Quantum bond vibrations in the dication of decapentaene, C₁₀H₁₂²⁺

In a Su–Schrieffer–Heeger model without Coulomb terms, 8 π electrons in all, each of spin ½, move on 10 carbon atoms, bonded along 1–2–3–4–5–6–7–8–9–10. The one-electron matrix h has −t on each of the 9 bonds, and each t is the coordinate of its own untruncated oscillator, with the potential (t − 1)²/κ and the quantum ω. In units of an unstrained bond's hopping, κ = 1 and ω = 0.1. Enclose the ground energy E, counted from the free oscillators' zero-point energy.

Bounds are rounded outwards (lower ones down, upper ones up), and both terms of a bond's energy are rounded so as to lower it. The tables' gaps come from the printed numbers.

At t = 1, det(x + h) = (x⁵ − x⁴ − 4x³ + 3x² + 3x − 1)(x⁵ + x⁴ − 4x³ − 3x² + 3x + 1). The occupied Hückel levels are −1.919, −1.683, −1.310, −0.831, which before rounding give −11.484. A Lewis structure that doubles 1–2, 3–4, 5–6, 7–8, at t = 2, gives E ≤ −4·3 = −12.

At any geometry the electrons' energy is at least −tr|X| − 2μ, with X = h − μ, and tr|X| ≤ tr(A + XA⁻¹X)/2 for every matrix A > 0. That is quadratic in the t's, so H lies above a set of softened harmonic oscillators. For μ = 0 and a diagonal A, each atom adds −A/2. A bond gains −ct², with c the mean of 1/A on its two atoms, and its ground energy is −c/(1 − κc) + (ω/2)(√(1 − κc) − 1).
A = 2.4, as in McClelland's bound, gives E ≥ −10·1.2 − 9(0.7143 + 0.0119) = −18.5358. Better, take A = 1.9 on the two atoms with one bond and 2.4 on the eight atoms with two bonds:
two bonds of type 1–2: c = 215/456, 1 − κc = 241/456, energy −0.8922 − 0.0137
seven bonds of type 2–2: c = 5/12, 1 − κc = 7/12, energy −0.7143 − 0.0119
So E ≥ −(2·1.9 + 8·2.4)/2 − 2·0.9059 − 7·0.7262 = −18.3952.

From above, relaxing the bonds to t = 1 + κp, with p the bond order, moves the levels to −3.09, −2.74, −2.19, −1.50, at an elastic cost of 3.785. From the unrounded levels, that determinant gives E ≤ −15.239, and mixing in states with one phonon and one electron–hole pair gives E ≤ −15.284 (20 ms). The unrounded levels' HOMO–LUMO gap goes from 0.546 to 1.090. The tables give upper minus lower bound relative to the upper bound's gain over Hückel, here 3.800. The choice A = |X|, with μ at the Fermi level, makes the inequality exact at one geometry. At the relaxed one its diagonal is 1.73, 2.32, 2.06, 2.21, 2.14, 2.14, 2.21, 2.06, 2.32, 1.73. The first two rows are worked above, and each later bound is a separate certificate with a full matrix A.
A | E ≥ | gap
a number | −18.5358 | 86%
by number of bonds | −18.3952 | 82%
|X| with every t ≈ 1.64 | no bound: the oscillators are unstable | undefined
|X| at the relaxed geometry | −15.477 | 5.1%
optimized (60 ms) | −15.460 | 4.6%

At the relaxed geometry the comparison potential touches the true one and is convex, so for classical nuclei that geometry is the global minimum (to 10⁻⁶ in energy). The optimized A leaves frequencies of 0.31, 0.34, 0.40, 0.47, 0.55, 0.62, 0.69, 0.72, 0.73 times ω. Against the determinant it loses 0.221, 5.2% of that in the potential's minimum and 94.8% in zero-point energy, while the phonon admixture gains 0.045. Uncertified:
bonds | Hückel p | relaxed t | mean t in the lower bound
1–2, 9–10 | 0.76 | 1.80 | 1.78
2–3, 8–9 | 0.59 | 1.56 | 1.55
3–4, 7–8 | 0.57 | 1.55 | 1.55
4–5, 6–7 | 0.69 | 1.74 | 1.70
5–6 | 0.52 | 1.45 | 1.48

one change | range of relaxed t | E ≥, relaxed A | E ≥, optimized A | E ≤ | gap
ω = 0.03 | as above | −15.311 | −15.309 | −15.253 | 1.5%
ω = 0.3 | as above | −15.951 | −15.850 | −15.360 | 13%
ω = 0.5 | as above | −16.424 | −16.204 | −15.423 | 20%
ω = 1 | as above | −17.609 | −17.000 | −15.544 | 36%
κ = 0.1 | 1.05 to 1.08 | −11.886 | −11.886 | −11.863 | 6.1%
κ = 0.2 | 1.10 to 1.15 | −12.286 | −12.285 | −12.243 | 5.5%
κ = 0.3 | 1.15 to 1.23 | −12.685 | −12.683 | −12.623 | 5.3%
κ = 1.2 | 1.52 to 1.97 | unstable | −16.257 | −16.047 | 4.6%
κ = 1.5 | 1.62 to 2.23 | unstable | −17.470 | −17.194 | 4.8%